A lower bound worked in full for carbon disulfide (CS₂), (4e, 4o)

The model geometry is linear, with these bond lengths in Å: each C–S 1.56. H is the Coulomb Hamiltonian of 4 electrons in the 4 natural orbitals of a ¹Ag CASSCF/cc-pVDZ solution, with 17 inner orbitals (6 ag, 2 b₂g, 2 b₃g, 5 b₁u, 1 b₂u, 1 b₃u) kept full.

Orbitals (D2h labels; main atomic weights):
1 (b₂u), 2 (b₃u): π(C–S); S 3p 56%, C 2p 43%
3 (b₂u), 4 (b₃u): π*(C–S); C 2p 55%, S 3p 43%

With E_pq = Σ_σ a†_pσ a_qσ, and leaving out the constant energy of the nuclei and inner orbitals, H = Σ h_pq E_pq + ½ Σ (pq|rs)(E_pq E_rs − δ_qr E_ps). The integrals below, rounded to whole millihartrees (mEh), define this finite model, whose lower bounds say nothing about the continuum. Those not related to them by permutation symmetry are zero.
h₁₁ = −1554, h₂₂ = −1554, h₃₃ = −1268, h₄₄ = −1268, h₁₃ = −174, h₂₄ = 174
(11|11) = 365, (22|22) = 365, (33|33) = 463, (44|44) = 463, (11|22) = 339, (11|33) = 391, (11|44) = 366, (22|33) = 366, (22|44) = 391, (33|44) = 426
(12|12) = 13, (13|13) = 98, (14|14) = 10, (23|23) = 10, (24|24) = 98, (34|34) = 19
(11|13) = 65, (11|24) = −59, (12|14) = −3, (12|23) = 3, (12|34) = −13, (13|22) = 59, (13|24) = −78, (13|33) = 113, (13|44) = 98, (14|23) = −10, (14|34) = 8, (22|24) = −65, (23|34) = −8, (24|33) = −98, (24|44) = −113

Enclose its lowest singlet energy E by a trial state and a certificate short enough to check.

Energy bounds are rounded outwards (lower ones down, upper ones up), and floors on eigenvalues and the certificate's constant are rounded down. Gaps come from the printed energies.

The determinant Φ with occupations |2200⟩ has E₀ = 2h₁₁ + 2h₂₂ + (11|11) + (22|22) + 4(11|22) − 2(12|12) = −4156. These orthogonal functions have its spin:
E₃₁E₄₂Φ, with squared norm 4 and coupling to Φ 4(13|24) − 2(14|23) = −292
E₃₁²Φ/2, with coupling to Φ (13|13) = 98, lies −2h₁₁ + 2h₃₃ − (11|11) + (33|33) − 4(11|22) + 4(22|33) + 2(12|12) − 2(23|23) = 784 above it
E₄₂²Φ/2, with coupling to Φ (24|24) = 98
E₃₁²E₄₂²Φ/4, with coupling to Φ 0
On Φ and these, H − E₀ has the lower triangle [0; −292, 3844; 98, −286, 784; 98, −286, 0, 784; 0, −292, 98, 98, 1676]. The coefficients 1, 0.06, −0.1, −0.1, 0.02 give E ≤ −4156 − 38.672/1.0348 ≤ −4193.37. Full CI, which is numerically exact, gives E ≤ −4194.996, so the correlation energy E₀ − E is 38.996 mEh.

On 4 electrons, H is a sum over pairs of K = (h + h′)/3 + v, where h and h′ act on the pair's two electrons and v is their repulsion. A singlet has on average 3 singlet and 3 triplet pairs. Each costs at least K's lowest eigenvalue for its spin (the D condition). The normalized pair 11 has 2×(−1554)/3 + 365 = −671.0, and 12 has (−1554 − 1554)/3 + 339 ± 13. Here are K's blocks, as rounded lower triangles, each with a floor on its eigenvalues that was proved by exact elimination.
Singlet 11, 13, 22, 24, 33, 44: [−671.0; 9.9, −451.7; 13.0, 4.2, −671.0; −4.2, −23.0, −9.9, −451.7; 98.0, 77.8, 10.0, −11.3, −382.3; 10.0, 11.3, 98.0, −77.8, 19.0, −382.3] ≥ −709.9
Singlet 12, 14, 23, 34: [−684.0; −4.0, −564.7; 4.0, −91.0, −564.7; −88.0, 48.0, −48.0, −400.3] ≥ −709.9
Triplet 12, 14, 23, 34: [−710.0; 2.0, −584.7; 2.0, 65.0, −584.7; −68.0, 32.0, 32.0, −438.3] ≥ −727.0
Triplet 13, 24: [−647.7; −3.0, −647.7] ≥ −650.7
So E ≥ −3×709.9 − 3×727.0 = −4310.7, a gap of 297% of the correlation energy.

Holes give the Q condition. The full shell has the Fock elements F₁₁ = −1554 + 365 + 2×339 − 13 + 2×391 − 98 + 2×366 − 10 = 882, F₂₂ = −1554 + 365 + 2×339 − 13 + 2×366 − 10 + 2×391 − 98 = 882, F₃₃ = −1268 + 463 + 2×391 − 98 + 2×366 − 10 + 2×426 − 19 = 1434, F₄₄ = −1268 + 463 + 2×366 − 10 + 2×391 − 98 + 2×426 − 19 = 1434, F₁₃ = 307 and F₂₄ = −307, and the energy tr(h + F) = −1012. Its 4 holes have −F for h and the same repulsion, and form 3 singlet and 3 triplet pairs.
Singlet 11, 13, 22, 24, 33, 44: [−223.0; −52.8, −283.0; 13.0, 4.2, −223.0; −4.2, −23.0, 52.8, −283.0; 98.0, 15.1, 10.0, −11.3, −493.0; 10.0, 11.3, 98.0, −15.1, 19.0, −493.0] ≥ −539.4
Singlet 12, 14, 23, 34: [−236.0; 40.3, −396.0; −40.3, −91.0, −396.0; −88.0, 3.7, −3.7, −511.0] ≥ −538.8
Triplet 12, 14, 23, 34: [−262.0; 46.3, −416.0; 46.3, 65.0, −416.0; −68.0, −12.3, −12.3, −549.0] ≥ −564.4
Triplet 13, 24: [−479.0; −3.0, −479.0] ≥ −482.0
So E ≥ −1012 − 3×539.4 − 3×564.4 = −4323.4, a gap of 329%.

Subtracting squares first does better. Let γ_pq = ⟨E_pq⟩ and Γ_pq,rs = Σ_στ ⟨a†_pσ a†_qτ a_sτ a_rσ⟩ = Γ_qp,sr = Γ_rs,pq in a real state, so that ⟨H⟩ = Σ h_pq γ_pq + ½ Σ (pr|qs) Γ_pq,rs. ‖B‖² is ⟨B†B⟩ summed over any spin components, and P†_pq = a†_p↑a†_q↓ + a†_q↑a†_p↓ (one term if p = q).
s₁ = ‖E₁₃ − 0.55E₂₄ − 0.21E₄₂ + 0.2E₃₁‖² = 0.04γ₁₁ + 0.0441γ₂₂ + γ₃₃ + 0.3025γ₄₄ + 1.04Γ₁₃,₃₁ + 0.3466Γ₂₄,₄₂ + 0.4Γ₁₁,₃₃ − 0.64Γ₁₂,₃₄ − 1.184Γ₁₄,₃₂ + 0.231Γ₂₂,₄₄
s₂ = ‖P†₁₁ + 0.22P†₂₂ + 0.13P†₃₃ + 0.05P†₄₄‖² = 1.0678 − γ₁₁ − 0.0484γ₂₂ − 0.0169γ₃₃ − 0.0025γ₄₄ + 0.5Γ₁₁,₁₁ + 0.0242Γ₂₂,₂₂ + 0.00845Γ₃₃,₃₃ + 0.00125Γ₄₄,₄₄ + 0.22Γ₁₁,₂₂ + 0.13Γ₁₁,₃₃ + 0.05Γ₁₁,₄₄ + 0.0286Γ₂₂,₃₃ + 0.011Γ₂₂,₄₄ + 0.0065Γ₃₃,₄₄
s₃ = ‖P†₁₂ − 0.1P†₃₄‖² = 2.02 − γ₁₁ − γ₂₂ − 0.01γ₃₃ − 0.01γ₄₄ + Γ₁₂,₁₂ + Γ₁₂,₂₁ + 0.01Γ₃₄,₃₄ + 0.01Γ₃₄,₄₃ − 0.2Γ₁₂,₃₄ − 0.2Γ₁₂,₄₃
s₄ = ‖P†₂₂ + 0.14P†₄₄ − 0.08P†₂₄‖² = 1.0324 − 1.0064γ₂₂ − 0.026γ₄₄ + 0.1824γ₂₄ + 0.5Γ₂₂,₂₂ + 0.0064Γ₂₄,₂₄ + 0.0064Γ₂₄,₄₂ + 0.0098Γ₄₄,₄₄ − 0.16Γ₂₂,₂₄ + 0.14Γ₂₂,₄₄ − 0.0224Γ₂₄,₄₄
s₅ = ‖E₂₄ − 0.31E₃₃ + 0.13E₄₂ − 0.12E₃₁‖² = 0.0144γ₁₁ + 0.0169γ₂₂ + 0.0961γ₃₃ + γ₄₄ + 0.0744γ₁₃ + 0.0144Γ₁₃,₃₁ + 1.0169Γ₂₄,₄₂ + 0.0961Γ₃₃,₃₃ − 0.24Γ₁₂,₃₄ + 0.0744Γ₁₃,₃₃ − 0.0312Γ₁₄,₃₂ + 0.26Γ₂₂,₄₄ − 0.7006Γ₂₃,₄₃
s₆ = ‖P†₂₂ − 0.22P†₁₁ + 0.13P†₄₄ − 0.02P†₃₃‖² = 1.0657 − 0.0484γ₁₁ − γ₂₂ − 0.0004γ₃₃ − 0.0169γ₄₄ + 0.0242Γ₁₁,₁₁ + 0.5Γ₂₂,₂₂ + 0.0002Γ₃₃,₃₃ + 0.00845Γ₄₄,₄₄ − 0.22Γ₁₁,₂₂ + 0.0044Γ₁₁,₃₃ − 0.0286Γ₁₁,₄₄ − 0.02Γ₂₂,₃₃ + 0.13Γ₂₂,₄₄ − 0.0026Γ₃₃,₄₄
s₇ = ‖E₁₄ − 0.52E₂₃ − 0.31E₃₄ − 0.05E₂₁‖² = 0.0025γ₁₁ + 0.2704γ₃₃ + 1.0961γ₄₄ + 0.052γ₁₃ + 0.0025Γ₁₂,₂₁ + Γ₁₄,₄₁ + 0.2704Γ₂₃,₃₂ + 0.0961Γ₃₄,₄₃ − 0.1Γ₁₁,₂₄ + 0.052Γ₁₂,₂₃ + 0.031Γ₁₃,₂₄ − 1.04Γ₁₃,₄₂ − 0.62Γ₁₄,₄₃ + 0.3224Γ₂₄,₃₃
s₈ = ‖E₂₃ + 0.43E₁₄ − 0.3E₃₄ + 0.13E₂₁‖² = 0.0169γ₁₁ + γ₃₃ + 0.2749γ₄₄ + 0.26γ₁₃ + 0.0169Γ₁₂,₂₁ + 0.1849Γ₁₄,₄₁ + Γ₂₃,₃₂ + 0.09Γ₃₄,₄₃ + 0.1118Γ₁₁,₂₄ + 0.26Γ₁₂,₂₃ − 0.078Γ₁₃,₂₄ + 0.86Γ₁₃,₄₂ − 0.258Γ₁₄,₄₃ − 0.6Γ₂₄,₃₃

In ⟨H⟩ − 172s₁ − 130.8s₂ − 61.1s₃ − 53.6s₄ − 110s₅ − 76.3s₆ − 55s₇ − 31s₈, these coefficients change:
constant: −1.0678×130.8 − 2.02×61.1 − 1.0324×53.6 − 1.0657×76.3 ≥ −399.74
γ₁₁: −1554 − 0.04×172 + 130.8 + 61.1 − 0.0144×110 + 0.0484×76.3 − 0.0025×55 − 0.0169×31 ≈ −1367.53
γ₂₂: −1554 − 0.0441×172 + 0.0484×130.8 + 61.1 + 1.0064×53.6 − 0.0169×110 + 76.3 ≈ −1365.77
γ₃₃: −1268 − 172 + 0.0169×130.8 + 0.01×61.1 − 0.0961×110 + 0.0004×76.3 − 0.2704×55 − 31 ≈ −1493.59
γ₄₄: −1268 − 0.3025×172 + 0.0025×130.8 + 0.01×61.1 + 0.026×53.6 − 110 + 0.0169×76.3 − 1.0961×55 − 0.2749×31 ≈ −1495.22
γ₁₃: −348 − 0.0744×110 − 0.052×55 − 0.26×31 ≈ −367.1
γ₂₄: 348 − 0.1824×53.6 ≈ 338.22
Γ₁₁,₁₁: 182.5 − 0.5×130.8 − 0.0242×76.3 ≈ 115.25
Γ₁₂,₁₂: 339 − 61.1 = 277.9
Γ₁₂,₂₁: 13 − 61.1 − 0.0025×55 − 0.0169×31 ≈ −48.76
Γ₁₃,₃₁: 98 − 1.04×172 − 0.0144×110 ≈ −82.46
Γ₁₄,₄₁: 10 − 55 − 0.1849×31 ≈ −50.73
Γ₂₂,₂₂: 182.5 − 0.0242×130.8 − 0.5×53.6 − 0.5×76.3 ≈ 114.38
Γ₂₃,₃₂: 10 − 0.2704×55 − 31 ≈ −35.87
Γ₂₄,₂₄: 391 − 0.0064×53.6 ≈ 390.66
Γ₂₄,₄₂: 98 − 0.3466×172 − 0.0064×53.6 − 1.0169×110 ≈ −73.82
Γ₃₃,₃₃: 231.5 − 0.00845×130.8 − 0.0961×110 − 0.0002×76.3 ≈ 219.81
Γ₃₄,₃₄: 426 − 0.01×61.1 ≈ 425.39
Γ₃₄,₄₃: 19 − 0.01×61.1 − 0.0961×55 − 0.09×31 ≈ 10.31
Γ₄₄,₄₄: 231.5 − 0.00125×130.8 − 0.0098×53.6 − 0.00845×76.3 ≈ 230.17
Γ₁₁,₂₂: 13 − 0.22×130.8 + 0.22×76.3 = 1.01
Γ₁₁,₂₄: −6 + 0.1×55 − 0.1118×31 ≈ −3.97
Γ₁₁,₃₃: 98 − 0.4×172 − 0.13×130.8 − 0.0044×76.3 ≈ 11.86
Γ₁₁,₄₄: 10 − 0.05×130.8 + 0.0286×76.3 ≈ 5.64
Γ₁₂,₂₃: 6 − 0.052×55 − 0.26×31 = −4.92
Γ₁₂,₃₄: −156 + 0.64×172 + 0.2×61.1 + 0.24×110 = −7.3
Γ₁₂,₄₃: −20 + 0.2×61.1 = −7.78
Γ₁₃,₂₄: −26 − 0.031×55 + 0.078×31 ≈ −25.29
Γ₁₃,₃₃: 226 − 0.0744×110 ≈ 217.82
Γ₁₃,₄₂: −20 + 1.04×55 − 0.86×31 = 10.54
Γ₁₄,₃₂: −156 + 1.184×172 + 0.0312×110 = 51.08
Γ₁₄,₄₃: 16 + 0.62×55 + 0.258×31 ≈ 58.1
Γ₂₂,₂₄: −130 + 0.16×53.6 ≈ −121.42
Γ₂₂,₃₃: 10 − 0.0286×130.8 + 0.02×76.3 ≈ 7.79
Γ₂₂,₄₄: 98 − 0.231×172 − 0.011×130.8 − 0.14×53.6 − 0.26×110 − 0.13×76.3 ≈ 10.81
Γ₂₃,₄₃: −196 + 0.7006×110 ≈ −118.93
Γ₂₄,₃₃: −16 − 0.3224×55 + 0.6×31 ≈ −15.13
Γ₂₄,₄₄: −226 + 0.0224×53.6 ≈ −224.8
Γ₃₃,₄₄: 19 − 0.0065×130.8 + 0.0026×76.3 ≈ 18.35
Sharing each, unrounded, among its equal moments gives new integrals, and a new K.
Singlet 11, 13, 22, 24, 33, 44: [−681.18; 5.40, −645.17; 1.01, 4.24, −681.74; −2.80, −7.37, −6.14, −636.82; 11.86, 67.49, 7.79, −10.70, −556.11; 5.64, 11.31, 10.81, −79.24, 18.35, −536.48] ≥ −682.92
Singlet 12, 14, 23, 34: [−681.96; −5.63, −638.98; −4.64, 12.54, −622.99; −7.54, 65.87, −11.10, −560.57] ≥ −682.92
Triplet 12, 14, 23, 34: [−584.44; 0.37, −537.52; −0.28, −38.54, −551.25; 0.24, 7.77, −4.90, −581.19] ≥ −584.49
Triplet 13, 24: [−480.24; −17.91, −489.19] ≥ −503.18
So E ≥ −399.74 − 3×682.92 − 3×584.49 = −4201.97, a gap of 18%, and with the short trial state −4201.97 ≤ E ≤ −4193.37.

What each square buys, with the weights optimized afresh each time:
square | E ≥ with those up to it | E ≥ with all but it
s₁ | −4243.2 | −4284.5
s₂ | −4234.7 | −4235.3
s₃ | −4221.9 | −4233.9
s₄ | −4216.6 | −4214.7
s₅ | −4210.0 | −4215.4
s₆ | −4208.7 | −4209.6
s₇ | −4205.9 | −4208.7
s₈ | −4201.6 | −4205.9

A semidefinite program over all squares of aa, a†a† and a†a (DQG) certifies −4195.851 (a gap of 2.2%, in 0.03 s). Adding T1 and T2′, the sums of two squares of cubic operators whose three-electron terms cancel, gives −4195.221 (a gap of 0.58%, in 0.07 s).